Where are the electrons of U⁴⁺?

The uranium ion U⁴⁺ has 88 electrons and a fixed nucleus, with H = Σᵢ(−½∇ᵢ² − 92/rᵢ) + W (continuum, nonrelativistic, atomic units), where W sums 1/rᵢⱼ over 3828 pairs. Let n count the electrons within R of the nucleus. Bound ⟨n⟩ in an exact ground state, of energy E, for R = 0.022, 0.074, 0.2, 0.55 and 2.4 bohr.

Bounds are rounded outwards (lower ones down, upper ones up). The gap and percentages come from the printed numbers.

The Hartree–Fock determinant [Rn] 5f² ³H gives E ≤ −25661. So for any number t, a lower bound L on H + tn gives, in the ground state, t⟨n⟩ ≥ L − E ≥ L + 25661. Smearing the 88 electrons to Gaussians of width s lowers their repulsion, and their difference from a screening charge (charges q shaped like exp(−r²/a²)) has a positive Coulomb energy. Dropping that square gives Onsager's inequality W ≥ Σᵢu(rᵢ) − D, with u(r) = maxₛ[Σq erf(r/√(a² + s²))/r − 1/(√(2π)s)] and D = ΣΣqq′/√(π(a² + a′²)). That leaves independent electrons, whose lowest levels we add up. At t = 0, (q, a) = (3.8, 0.023), (15.6, 0.086), (37.9, 0.27), (29.3, 0.85) gives D ≤ 9766.58 (the unrounded sum of self-energies near 250, 1129, 2122, 403 and cross terms near 751, 600, 148, 2354, 604, 1405). At a few radii, with one term for each Gaussian and the smeared electron's self-energy last, adding the terms as rounded:

r | best s | u(r) | screened charge 92 − ru
0.01 | 0.012 | 157 + 202 + 158 + 39 − 33 = 523 | 86.8
0.03 | 0.017 | 109 + 193 + 157 + 39 − 23 = 475 | 77.8
0.1 | 0.035 | 38.0 + 136.1 + 150.3 + 38.7 − 11.4 = 351.7 | 56.8
0.3 | 0.084 | 12.7 + 52.0 + 109.5 + 37.2 − 4.7 = 206.7 | 30.0
1 | 0.30 | 3.80 + 15.60 + 37.88 + 25.88 − 1.33 = 81.83 | 10.2
3 | 1.2 | 1.27 + 5.20 + 12.63 + 9.73 − 0.33 = 28.50 | 6.5

Lower bounds on the filled levels of −½∇² − 92/r + u are 1s² −3724.14, 2s² −652.78, 2p⁶ −633.46, 3s² −167.97, 3p⁶ −158.10, 3d¹⁰ −139.18, 4s² −44.62, 4p⁶ −39.98, 4d¹⁰ −31.20, 4f¹⁴ −19.04, 5s² −11.60, 5p⁶ −9.75, 5d¹⁰ −6.46, 6s² −3.39, 6p⁶ −2.84, 5f² −2.64, so E ≥ −16314.02 − 9766.58 ≥ −26081. That gap, 420 or 1.6% of the upper bound's size, gets divided by t, so t can't be small, while a large t distorts the atom.

The term tn is a barrier of radius R for t > 0, which bounds the count from below, and a well for t < 0, which bounds it from above. The screening is refitted each time. The table has the best t tried from a round series, and, if that gives information, a smaller and a larger one.

R | t | L | count
0.022 | 1000 | −24165 | ≥ 1.4
0.022 | 2000 | −22481 | ≥ 1.5
0.022 | 5000 | −19255 | ≥ 1.2
0.022 | −700 | −27570 | ≤ 2.8
0.022 | −1500 | −29445 | ≤ 2.6
0.022 | −3000 | −33651 | ≤ 2.7
0.074 | 150 | −24637 | ≥ 6.8
0.074 | 300 | −23315 | ≥ 7.8
0.074 | 700 | −20523 | ≥ 7.3
0.074 | −150 | −27659 | ≤ 13.4
0.074 | −300 | −29391 | ≤ 12.5
0.074 | −700 | −34906 | ≤ 13.3
0.2 | 70 | −24163 | ≥ 21.4
0.2 | 150 | −22232 | ≥ 22.8
0.2 | 300 | −19768 | ≥ 19.6
0.2 | −50 | −27589 | ≤ 38.6
0.2 | −100 | −29258 | ≤ 36.0
0.2 | −200 | −33099 | ≤ 37.2
0.55 | 20 | −24910 | ≥ 37.5
0.55 | 50 | −23396 | ≥ 45.3
0.55 | 100 | −21577 | ≥ 40.8
0.55 | −20 | −27325 | ≤ 83.2
0.55 | −50 | −29423 | ≤ 75.3
0.55 | −100 | −33537 | ≤ 78.8
2.4 | 20 | −24571 | ≥ 54.5
2.4 | 50 | −22761 | ≥ 58.0
2.4 | 100 | −20411 | ≥ 52.5
2.4 | −700 | −87677 | ≤ 88.6 (no information)

For the barrier of height 2000 and radius 0.022, (q, a) = (3.5, 0.027), (15.7, 0.089), (37.6, 0.27), (29.9, 0.84) gives D ≤ 9561.72 and, per electron, the lower bounds 1s² −2379.61, 2p⁶ −577.26, 2s² −539.07, 3p⁶ −144.21, 3s² −143.51, 3d¹⁰ −141.81, 4s² −38.13, 4p⁶ −36.24, 4d¹⁰ −31.77, 4f¹⁴ −19.51, 5s² −9.75, 5p⁶ −8.67, 5d¹⁰ −6.44, 6s² −2.98, 6p⁶ −2.60, 5f² −2.58, so H + tn ≥ −12918.48 − 9561.72 ≥ −22481. Hence ⟨n⟩ ≥ (−22481 + 25661)/2000 ≥ 1.5.

For the well of depth 1500 and radius 0.022, (q, a) = (4.5, 0.022), (15.3, 0.085), (37.9, 0.27), (29.2, 0.85) gives D ≤ 10059.94 and, per electron, the lower bounds 1s² −4898.26, 2p⁶ −720.10, 2s² −705.64, 3s² −178.07, 3p⁶ −177.12, 3d¹⁰ −135.54, 4s² −46.75, 4p⁶ −44.44, 4d¹⁰ −29.82, 4f¹⁴ −17.74, 5s² −11.91, 5p⁶ −10.61, 5d¹⁰ −5.92, 6s² −3.32, 6p⁶ −2.86, 5f² −2.27, so H + tn ≥ −19384.38 − 10059.94 ≥ −29445. Hence ⟨n⟩ ≤ (−29445 + 25661)/(−1500) ≤ 2.6.

Taking the best rows, and that the count lies between 0 and 88:

R | subshells with ⟨r⟩ < R | determinant's count | certified count | enclosed charge 92 − ⟨n⟩
0.022 | 1s | 2.0 | 1.5 to 2.6 | 89.4 to 90.5
0.074 | 1s 2s 2p | 10.0 | 7.8 to 12.5 | 79.5 to 84.2
0.2 | 1s 2s 2p 3s 3p 3d | 28.5 | 22.8 to 36.0 | 56.0 to 69.2
0.55 | 1s 2s 2p 3s 3p 3d 4s 4p 4d 4f | 59.8 | 45.3 to 75.3 | 16.7 to 46.7
2.4 | 1s 2s 2p 3s 3p 3d 4s 4p 4d 4f 5s 5p 5d 5f 6s 6p | 86.9 | 58.0 to 88.0 | 4.0 to 34.0

The intervals span 55%, 47%, 46%, 50% and 35% of the determinant's counts. On average at most 30.0 electrons lie beyond 2.4 bohr.